Effective mass along ∇z from the ground state's density, in a tetragonal lattice with space group P4̄2₁m

In the infinite continuum, H = −∇² + (∇²√ρ)/√ρ has ground state √ρ, where

ρ = 1 − 0.35 C₁ − 0.3 C₂ + 0.7 C₃
C₁ = cos z
C₂ = cos x sin z − cos y sin z
C₃ = sin x sin y sin z

The coordinates are the phases of the reciprocal basis vectors, in which ∇² = ∂x² + ∂y² + 1.5∂z². For small k along ∇z the lowest band is φ|k|². Bound φ = m/m*, which is also a mean-field condensate's superfluid fraction at this density.

Bounds are rounded outwards (lower ones down, upper ones up). Percentages come from the printed numbers.

For periodic u, the state √ρ exp(iκ(z + u)) has energy κ²J, where J = ⟨ρ|∇(z + u)|²⟩ is a mean over the cell. The best u is exact to order κ², so φ = min J/1.5. Subdividing the cell proves 0.1 ≤ ρ ≤ 1.9, so φ ≥ 0.1. By Cauchy–Schwarz, any conserved current also gives a lower bound. A uniform one gives φ ≥ 1/⟨1/ρ⟩ ≥ 0.77, and straight streamlines (Leggett) the mean of each line's harmonic mean, φ ≥ 0.80. At fixed z, ρ averages to 1 − 0.35 cos z, so the best u(z) gives the harmonic mean of that, φ ≤ 0.94.

Any u has a residual r = ∇·ρ∇(z + u), and correcting it would lower J by exactly ⟨r (−∇·ρ∇)⁻¹ r⟩. Replacing ρ there by its extremes puts the minimum between J − R/0.1 and J − R/1.9, where R = ⟨r (−∇²)⁻¹ r⟩. These twelve waves are needed, with −∇²f = tf:

wave | t | mean square
f₁ = sin z | 1.5 | 1/2
f₂ = cos x cos z − cos y cos z | 2.5 | 1/2
f₃ = sin x sin y cos z | 3.5 | 1/8
f₄ = cos x − cos y | 1 | 1
f₅ = sin x sin y | 2 | 1/4
f₆ = sin 2z | 6 | 1/2
f₇ = cos x cos 2z − cos y cos 2z | 7 | 1/2
f₈ = sin x sin y cos 2z | 8 | 1/8
f₉ = cos x cos y sin 2z | 8 | 1/8
f₁₀ = cos 2x sin 2z + cos 2y sin 2z | 10 | 1/2
f₁₁ = sin 2x sin y sin 2z − sin x sin 2y sin 2z | 11 | 1/4
f₁₂ = cos 2x cos 2y sin 2z | 14 | 1/8

∇z·∇C₁ = −1.5 f₁, ∇z·∇C₂ = 1.5 f₂ and ∇z·∇C₃ = 1.5 f₃. So u = 0 has r = 0.525 f₁ − 0.45 f₂ + 1.05 f₃ and R = 0.525²×(1/2)/1.5 + 0.45²×(1/2)/2.5 + 1.05²×(1/8)/3.5 ≈ 0.1718, giving −0.15 ≤ φ ≤ 0.94, which gains nothing from below. Next vary u in f₁, f₂ and f₃.

−∇·(C₁∇f₁) = (3/2) f₆
−∇·(C₂∇f₁) = −(3/2) f₇
−∇·(C₃∇f₁) = −(3/2) f₈
−∇·(C₁∇f₂) = (1/2) f₄ + 2 f₇
−∇·(C₂∇f₂) = (3/2) f₆ − 4 f₉ + (5/4) f₁₀
−∇·(C₃∇f₂) = (5/4) f₁₁
−∇·(C₁∇f₃) = f₅ + (5/2) f₈
−∇·(C₂∇f₃) = (3/2) f₁₁
−∇·(C₃∇f₃) = (3/8) f₆ − (5/8) f₁₀ + (7/8) f₁₂

With coefficients c₁, c₂ and c₃, J = 1.5 − 0.525 c₁ + 0.45 c₂ − 0.2625 c₃ + 0.75 c₁² + 1.25 c₂² + 0.4375 c₃². Near its minimum, u = 0.35 f₁ − 0.18 f₂ + 0.3 f₃ has J ≈ 1.328 and
r = −0.0315 f₄ + 0.105 f₅ + 0.024 f₆ − 0.2835 f₇ + 0.63 f₈ + 0.216 f₉ + 0.06375 f₁₀ + 0.2925 f₁₁ − 0.18375 f₁₂.
Then R ≈ 0.0175 (its largest parts being 35% from f₈, 33% from f₇ and 11% from f₁₁), so 0.76 ≤ φ ≤ 0.88. The best u has the symmetry of ∇z·∇ρ, and all such waves up to a cutoff give:

symmetrized waves in u | J/1.5 ≤ | φ ≥ | φ ≤ | width/(1 − φ) | time
6 with t ≤ 3.5 | 0.884 | 0.778 | 0.879 | 78% | 1 ms
15 with t ≤ 8 | 0.875 | 0.843 | 0.873 | 23% | 1 ms
33 with t ≤ 15 | 0.872 | 0.860 | 0.872 | 9.2% | 1 ms
76 with t ≤ 26.5 | 0.8704 | 0.8686 | 0.8703 | 1.3% | 2 ms
169 with t ≤ 49 | 0.87008 | 0.86980 | 0.87007 | 0.21% | 3 ms
373 with t ≤ 85 | 0.870031 | 0.870001 | 0.870029 | 0.022% | 9 ms
614 with t ≤ 119.5 | 0.8700258 | 0.8700190 | 0.8700254 | 0.0049% | 21 ms

So 1.1493917 ≤ m*/m ≤ 1.1494002. Second order in ρ − 1 gives 1 − 0.1718/1.5, which is provably too high, by about 12% of 1 − φ. Along ∇x, φ lies in [0.970, 0.971], so that direction is lighter.

Changing the modulation gives:

ρ | second order | certified φ
1 − 0.175 C₁ − 0.15 C₂ + 0.35 C₃ | 0.971 | [0.970, 0.971]
1 − 0.3 C₂ + 0.7 C₃ | 0.947 | [0.942, 0.943]
1 − 0.35 C₁ + 0.7 C₃ | 0.913 | [0.904, 0.905]
1 − 0.35 C₁ − 0.3 C₂ | 0.912 | [0.905, 0.906]